16 strictly correlated electrons in a three-dimensional harmonic dot

In continuous three-dimensional space, 16 electrons have the angle-averaged density ρ of oscillator orbitals of unit length. By radial nodes and angular momentum, the occupations are 1 in (0, 0), 3 in (0, 1), 5 in (0, 2), 1 in (1, 0) and 6 in (0, 3). Pairs at distance d repel with w = 1/d. V is the least mean repulsion of any plan, a joint distribution of the 16 positions with density ρ.

Bounds on V and on integrals are rounded outwards (lower ones down, upper ones up), and percentages come from the printed numbers unless stated otherwise. The tangent's constant term is rounded down.

For a closed-form bound, project each position stereographically to a unit vector X in four dimensions, with r = 1.7 on the equator. Then 1/d = cc′/|X − X′| for c² = 3.4/(2.89 + r²). By its tangent in |X − X′|² near 1.45², 1/|X − X′| is at least 0.7064 + 0.328 X·X′. The pair sums are squares of Σc and ΣcX less self-terms, and a mean square is at least the squared mean. With ∫ρc ≥ 12.07, ∫ρc² ≤ 9.353 and |∫ρcX| ≥ 0.54, this gives V ≥ ½[0.7064(12.07² − 9.353) + 0.328(0.54² − 9.353)] ≥ 46.6.

Upper bounds. The mean number N(r) within r is 1, 2, … at r = 0.884, 1.12, 1.28, 1.41, 1.52, 1.62, 1.71, 1.80, 1.89, 1.98, 2.08, 2.19, 2.31, 2.46, 2.68. Cut ρ into 1600 thin shells of equal weight, deal them into 100 equally likely configurations, optimize each one's angles and rotate it at random. Placing electrons at N(r) = t, 1 + t, 2 + t, … for 0 < t < 1 gives V ≤ 50.821, the zigzag t, 2 − t, 2 + t, 4 − t, 4 + t, … gives 50.780, and annealing the deal gives 50.765 (10 s).

Lower bounds. Suppose w ≥ g = u(r) + u(r′) + Σ_{l≤L} K_l(r, r′) P_l(cos θ) at all radii and mutual angles θ, where each kernel K_l is positive semidefinite. Summed over all pairs and self-pairs, its term is a sum of squared multipole moments, which average at least those of ρ (zero for l > 0). So V ≥ 15∫ρu + ½∬ρρK₀ − ½Σ∫ρK_l(r, r). A semidefinite program finds g in 20 radial splines, and interval arithmetic checks it everywhere, lowering it slightly where needed. Gaps to the best plan are relative to its repulsion:
L | unknowns | V ≥ | gap | time | g at r = r′ = 1.8
0 | 210 | 35.282 | 30% | 6 s | 0.278
1 | 420 | 46.758 | 7.9% | 11 s | 0.392 + 0.172 cos θ
2 | 630 | 49.306 | 2.9% | 12 s | 0.428 + 0.230 cos θ + 0.079 P₂
3 | 840 | 50.448 | 0.62% | 14 s | 0.454 + 0.280 cos θ + 0.139 P₂ + 0.053 P₃
4 | 1050 | 50.687 | 0.15% | 17 s | 0.465 + 0.302 cos θ + 0.168 P₂ + 0.076 P₃ + 0.022 P₄
6 | 1470 | 50.717 | 0.095% | 22 s | 0.471 + 0.313 cos θ + 0.184 P₂ + 0.091 P₃ + 0.034 P₄ + 0.007 P₅
8 | 1890 | 50.718 | 0.093% | 24 s | 0.471 + 0.313 cos θ + 0.184 P₂ + 0.091 P₃ + 0.034 P₄ + 0.007 P₅
Terms of g under 0.0005 in size are left out.

So 50.718 ≤ V ≤ 50.765. What follows is uncertified. In the best plan, multipole fluctuations account for 4% of the unrounded gap (l = 1), 8% (l = 2), 9% (l = 3), 4% (l = 4) and 10% (l = 5). The rest is any other l, w − g on the plan's pairs, and discretization.

The bound's derivative approximates the Kantorovich potential v = δV/δρ; a trap −v would balance the repulsion. The last three columns are averages over the best plan, for an electron at r and for the count within r:
r | N(r) | ρ | v − v(3.1) | r² × outward force | distance to nearest neighbour | count's variance
0.49 | 0.20 | 0.37 | 4.15 | 0.17 | 1.5 | 0.2
0.74 | 0.61 | 0.33 | 3.93 | 0.58 | 1.5 | 0.2
1.2 | 2.44 | 0.34 | 3.30 | 2.37 | 1.5 | 0.6
1.4 | 3.91 | 0.34 | 2.94 | 3.56 | 1.6 | 0.9
1.6 | 5.81 | 0.32 | 2.56 | 5.00 | 1.6 | 0.7
1.7 | 6.88 | 0.30 | 2.37 | 5.70 | 1.6 | 0.6
1.9 | 9.10 | 0.24 | 1.98 | 7.03 | 1.6 | 0.8
2 | 10.19 | 0.21 | 1.78 | 7.69 | 1.6 | 0.5
2.2 | 12.13 | 0.14 | 1.40 | 8.94 | 1.6 | 0.7
2.4 | 13.65 | 0.088 | 1.05 | 9.98 | 1.7 | 0.5
2.8 | 15.34 | 0.024 | 0.411 | 11.53 | 1.9 | 0.6
3.1 | 15.80 | 0.0071 | 0 | 12.34 | 2.1 | 0.2

How closely the rounded series for g follow w at r = r′ = 1.8:
θ | w | L = 1 | L = 2 | L = 4 | L = 8
15° | 2.128 | 0.558 | 0.721 | 0.984 | 1.039
30° | 1.073 | 0.541 | 0.677 | 0.857 | 0.886
45° | 0.726 | 0.514 | 0.610 | 0.698 | 0.706
60° | 0.556 | 0.478 | 0.533 | 0.555 | 0.555
75° | 0.456 | 0.437 | 0.456 | 0.453 | 0.454
90° | 0.393 | 0.392 | 0.389 | 0.389 | 0.392
105° | 0.350 | 0.347 | 0.337 | 0.349 | 0.350
120° | 0.321 | 0.306 | 0.303 | 0.320 | 0.321
150° | 0.288 | 0.243 | 0.278 | 0.284 | 0.288
180° | 0.278 | 0.220 | 0.277 | 0.277 | 0.278

Each program's dual is a relaxed pair distribution. In any plan 16 + 2⟨Σ_{i<j} P_l(cos θ)⟩ is a mean square, but these distributions need to keep it nonnegative only for l ≤ L:
l | L = 1 | L = 2 | L = 4 | L = 8 | plan
1 | 0.3 | 0.04 | 0.03 | 0.03 | 0.03
2 | −100 | 1.2 | 0.7 | 0.6 | 0.5
3 | 39 | −94 | 2.4 | 3 | 4
4 | 97 | 103 | 1.2 | 1.2 | 1.1
5 | −11 | 7 | −21 | 0.4 | 1.7
6 | −45 | 71 | 84 | 49 | 55